Closed-walk bounds for the Γ-matrix Kitaev model on a bond-depleted kagome lattice, K = (3, 2, 3)

Spins 3/2, each with five anticommuting Hermitian matrices Γ that square to 1, sit on an infinite kagome lattice with 1/6 of its bonds removed. Its 2D cell has nine sites (A1 to A3, B1 to B6), and B5(−1,1) is B5 shifted by (−1,1) cells. Each cell's 15 bonds form three symmetry classes:
class 1, K₁ = 3: A1–B1, A1–B5(−1,1), A2–B4(1,0), A2–B6, A3–B2(0,−1), A3–B3 (making three-site paths)
class 2, K₂ = 2: A1–B3, A1–B4, A2–B1, A2–B2, A3–B5, A3–B6 (making three-site paths)
class 3, K₃ = 3: B1–B2, B3–B4, B5–B6 (making dimers)
A site uses a different Γ for each of its bonds in H = Σ K ΓᵢΓⱼ. Bound the ground-state energy per site, e, without assuming a flux sector.

Bounds are rounded outwards (lower ones down, upper ones up), and any percentage after “over” down. Gaps come from the printed bounds.

Kitaev's mapping turns H into free Majorana fermions with conserved bond signs uᵢⱼ = −uⱼᵢ = ±1. For the best signs, e = −⟨|ε|⟩/2, averaged over the eigenvalues ε of Mᵢⱼ = iKuᵢⱼ. Row sums show |ε| ≤ 10. The moments μₙ = ⟨εⁿ⟩ count closed walks, and odd loops cancel against their reverses. Let w₁, w₂, w₃ be the mean product of iu around these loops, from −1 (π flux) to 1:
w₁: A1–B1–A2–B6–A3–B3, two hexagons a cell
w₂: A1–B1–A2–B6–B5–A3–B3–B4, six octagons a cell
w₃: A1–B1–A2–B2–A3(0,1)–B3(0,1)–B4(0,1)–A2(−1,1)–B6(−1,1)–B5(−1,1), three decagons a cell
With ΣK² = 26 at A1 and 22 at B1,
  μ₂ = 70/3
  μ₄ = 2738/3
  μ₆ = 124252/3 + 576w₁
  μ₈ = 6055058/3 + 80640w₁ + 20736w₂
  μ₁₀ = 307808980/3 + 7600320w₁ + 3188160w₂ + 174960w₃

Cauchy–Schwarz gives e ≥ −√μ₂/2 ≥ −2.4153. An even polynomial that touches t = |ε| from above at 3 and 7 uses more:
  53361 + 9223t² − 137t⁴ + t⁶ − 42000t = (t − 3)²(t − 7)²(121 + 20t + t²) ≥ 0.
Averaging gives 42000⟨|ε|⟩ ≤ 554839/3 + 576w₁, which is at most 556567/3, at w₁ = 1. So e ≥ −556567/252000 > −2.2086.

For a trial sector, take u = 1 along each bond as listed, but −1 on A1–B1, A3–B6 and B5(0,1)–B6(0,1), repeated by (1,0) and (1,−2). Then w₁ = 1, w₂ = −1 and w₃ = 1, and this sector has μ₄ = 2738/3 and μ₆ = 125980/3. Hölder's inequality gives e ≤ −√(μ₂³/μ₄)/2 ≤ −1.8654, and polynomials under |ε| of degree 8, 12, 16 and 60 give −2.0498, −2.1029, −2.1368 and −2.1601. An uncertified band sum is −2.1602.

Any even polynomial above |ε| on [0, 10] bounds e from below once every loop is given its worst flux. A linear program picks one of each degree, and Sturm's theorem checks it. The last two columns describe the uncertified optimum, and like the gap they use the loop relations.
degree | loop types | e ≥ | with loop relations | relative gap to −2.1601 | touches at t | w₁, w₂, w₃
2 | 0 | −2.4153 | −2.4153 | 12% | 4.8 | –
4 | 0 | −2.3203 | −2.3203 | 7.4% | 4.3, 10.0 | –
6 | 1 | −2.2082 | −2.2082 | 2.2% | 2.9, 6.9 | 1
8 | 2 | −2.1977 | −2.1977 | 1.7% | 2.7, 6.7, 10.0 | 1, −1
10 | 3 | −2.1759 | −2.1759 | 0.73% | 2.2, 5.3, 7.4 | 1, −1, 1
12 | 8 | −2.1738 | −2.1727 | 0.58% | 2.1, 5.1, 7.3, 10.0 | 1, −1, 1
14 | 24 | −2.1705 | −2.1650 | 0.23% | 1.7, 4.2, 6.4, 7.6 | 1, −1, 1
16 | 67 | −2.1705 | −2.1645 | 0.20% | 1.7, 4.1, 6.3, 7.5, 10.0 | 1, −1, 1
18 | 221 | −2.1705 | −2.1626 | 0.12% | 1.6, 3.5, 5.0, 6.6, 7.6 | 1, −1, 1
The 6306 loop relations at degree 18 are among the linear inequalities that follow when two loops' signs fix that of a third.

The best lower bound is the table's entry for degree 18 with loop relations, from a separate polynomial that isn't printed. So −2.1626 ≤ e ≤ −2.1601. At degree 18 with the loop relations, w₁ ≤ 0.68 would force e ≥ −2.1600, so over 84% of those hexagons have zero flux; and w₂ ≥ −0.75 would force e ≥ −2.1599, so over 87% of those octagons have π flux; and w₃ ≤ 0.56 would force e ≥ −2.1599, so over 78% of those decagons have zero flux.